A particle in a polyiamond of 36 triangles

·· ·· ·· ·· ▲A ·· ·· ·· ··
·· ▲B ▼C ▲D ▼E ▲F ▼G ·· ··
▲H ▼I ▲J ▼K ▲L ▼M ▲N ▼O ··
▼P ▲Q ▼R ▲S ▼T ▲U ▼V ▲W ▼X
▲Y ▼Z ▲a ▼b ▲c ▼d ▲e ▼f ▲g
·· ·· ▼h ▲i ▼j ·· ·· ·· ··

These equilateral triangles of side 1 are joined along their common edges. Bound the lowest eigenvalue λ₁ of the continuum −∇² with hard walls. Is the uncorrected Crouzeix–Raviart level a lower bound?

Bounds are rounded outwards (lower ones down, upper ones up), and the tabulated levels μ are rounded down. Gaps and percentages come from the printed numbers.

The area is 9√3, so Faber–Krahn gives λ₁ ≥ 1.165. Along the three lattice directions, chord lengths ℓ are at most (5, 5, 4) in M, Q, R, S, T, V, Z, a and b; (5, 4, 4) in J, K, L, N, U, c and d; (5, 5, 3) in E and F. Each chord costs at least π²/ℓ², |∇ψ|² is 2/3 of the three squared derivatives' sum, and no triangle, listed or not, has a smaller Σ1/ℓ² than the first, so λ₁ ≥ (2π²/3)(1/25 + 1/25 + 1/16) ≥ 0.9376.

Crouzeix–Raviart functions are linear on each triangle and match only at edge midpoints. Their lowest level μ obeys μu = 16u − 4s, where s sums u over the other edges of an edge's two triangles. By Collatz–Wielandt, the largest s/u for any positive u on the 44 inner edges bounds μ from below:

edge | u | s | s/u ≤
AE | 23 | 44 + 41 = 85 | 3.696
BC | 17 | 28 + 34 = 62 | 3.648
BI | 28 | 17 + 28 + 57 = 102 | 3.643
CD | 34 | 17 + 44 + 65 = 126 | 3.706
DE | 44 | 23 + 34 + 65 + 41 = 163 | 3.705
DK | 65 | 34 + 44 + 77 + 86 = 241 | 3.708
EF | 41 | 23 + 44 + 27 + 57 = 151 | 3.683
FG | 27 | 41 + 57 = 98 | 3.630
FM | 57 | 41 + 27 + 81 + 62 = 211 | 3.702
HI | 28 | 28 + 18 + 57 = 103 | 3.679
HP | 18 | 28 + 36 = 64 | 3.556
IJ | 57 | 28 + 28 + 77 + 78 = 211 | 3.702
JK | 77 | 65 + 57 + 78 + 86 = 286 | 3.715
JR | 78 | 57 + 77 + 67 + 88 = 289 | 3.706
KL | 86 | 65 + 77 + 81 + 96 = 319 | 3.710
LM | 81 | 57 + 86 + 96 + 62 = 301 | 3.717
LT | 96 | 86 + 81 + 97 + 91 = 355 | 3.698
MN | 62 | 57 + 81 + 33 + 59 = 230 | 3.710
NO | 33 | 62 + 59 = 121 | 3.667
NV | 59 | 62 + 33 + 73 + 49 = 217 | 3.678
PQ | 36 | 18 + 67 + 47 = 132 | 3.667
QR | 67 | 78 + 36 + 47 + 88 = 249 | 3.717
QZ | 47 | 36 + 67 + 25 + 45 = 173 | 3.681
RS | 88 | 78 + 67 + 97 + 84 = 326 | 3.705
ST | 97 | 96 + 88 + 84 + 91 = 359 | 3.702
Sb | 84 | 88 + 97 + 62 + 65 = 312 | 3.715
TU | 91 | 96 + 97 + 73 + 71 = 337 | 3.704
UV | 73 | 59 + 91 + 71 + 49 = 270 | 3.699
Ud | 71 | 91 + 73 + 58 + 41 = 263 | 3.705
VW | 49 | 59 + 73 + 21 + 29 = 182 | 3.715
WX | 21 | 49 + 29 = 78 | 3.715
Wf | 29 | 49 + 21 + 23 + 14 = 107 | 3.690
YZ | 25 | 47 + 45 = 92 | 3.680
Za | 45 | 47 + 25 + 62 + 33 = 167 | 3.712
ab | 62 | 84 + 45 + 33 + 65 = 227 | 3.662
ah | 33 | 45 + 62 + 13 = 120 | 3.637
bc | 65 | 84 + 62 + 58 + 37 = 241 | 3.708
cd | 58 | 71 + 65 + 37 + 41 = 214 | 3.690
cj | 37 | 65 + 58 + 14 = 137 | 3.703
de | 41 | 71 + 58 + 23 = 152 | 3.708
ef | 23 | 29 + 41 + 14 = 84 | 3.653
fg | 14 | 29 + 23 = 52 | 3.715
hi | 13 | 33 + 14 = 47 | 3.616
ij | 14 | 37 + 13 = 50 | 3.572

So μ ≥ 16 − 4×249/67 = 76/67, from QR. Liu's bound 1/λ₁ ≤ 1/μ + (0.1893h)² allows for what such functions miss on triangles of side h. With h = 1 it gives λ₁ ≥ 1.090. From above, take a continuous piecewise linear ψ with these values on the lattice with h = 1/2, where dots lie on the wall:

                     ·
                   ·   ·
         ·   ·   ·   2   ·   ·   ·
       ·   4   6   7   6   3   ·
     ·   6  11  13  12   8   ·   ·   ·
   ·   6  12  16  17  15   9   3   ·
 ·   4  11  17  20  19  15   8   ·   ·   ·
   ·   7  14  19  20  18  13   7   2   ·
     ·   8  14  17  17  13   9   4   ·
   ·   3   8  12  13  10   7   4   1   ·
 ·   ·   ·   6   8   6   ·   ·   ·   ·   ·
           ·   3   3   ·
             ·   ·   ·

With Σψ² = 6562 and Σψψ′ = 17936 over neighbouring pairs, λ₁ ≤ 32(19686 − 17936)/(19686 + 17936) ≤ 1.489. On finer meshes, the same two methods give:

h | edges | μ | lower | upper | gap/upper | time
1/2 | 196 | 1.319 | 1.303 | 1.480 | 12% | 20 ms
1/4 | 824 | 1.36236 | 1.3582 | 1.4198 | 4.3% | 30 ms
1/8 | 3376 | 1.3784 | 1.3773 | 1.4000 | 1.6% | 80 ms
1/16 | 13664 | 1.38457 | 1.38430 | 1.39288 | 0.62% | 1.0 s (also bounding λ₂ to λ₅)

Given λ₂ ≥ 3.37 from the last mesh, Lehmann–Goerisch with 3345 quartic functions narrows this to 1.388558 ≤ λ₁ ≤ 1.388589.

At h = 1, μ ≈ 1.199. With λ₁ ≈ 1.38857, and from h = 1 to 1/16, μ/λ₁ − 1 is −14%, −5.0%, −1.9%, −0.73% and −0.29%. So μ isn't seen to exceed λ₁ on these meshes, though only Liu's term guarantees a bound. That term accounts for 19% of the slack at h = 1/2 and 6.3% at 1/16.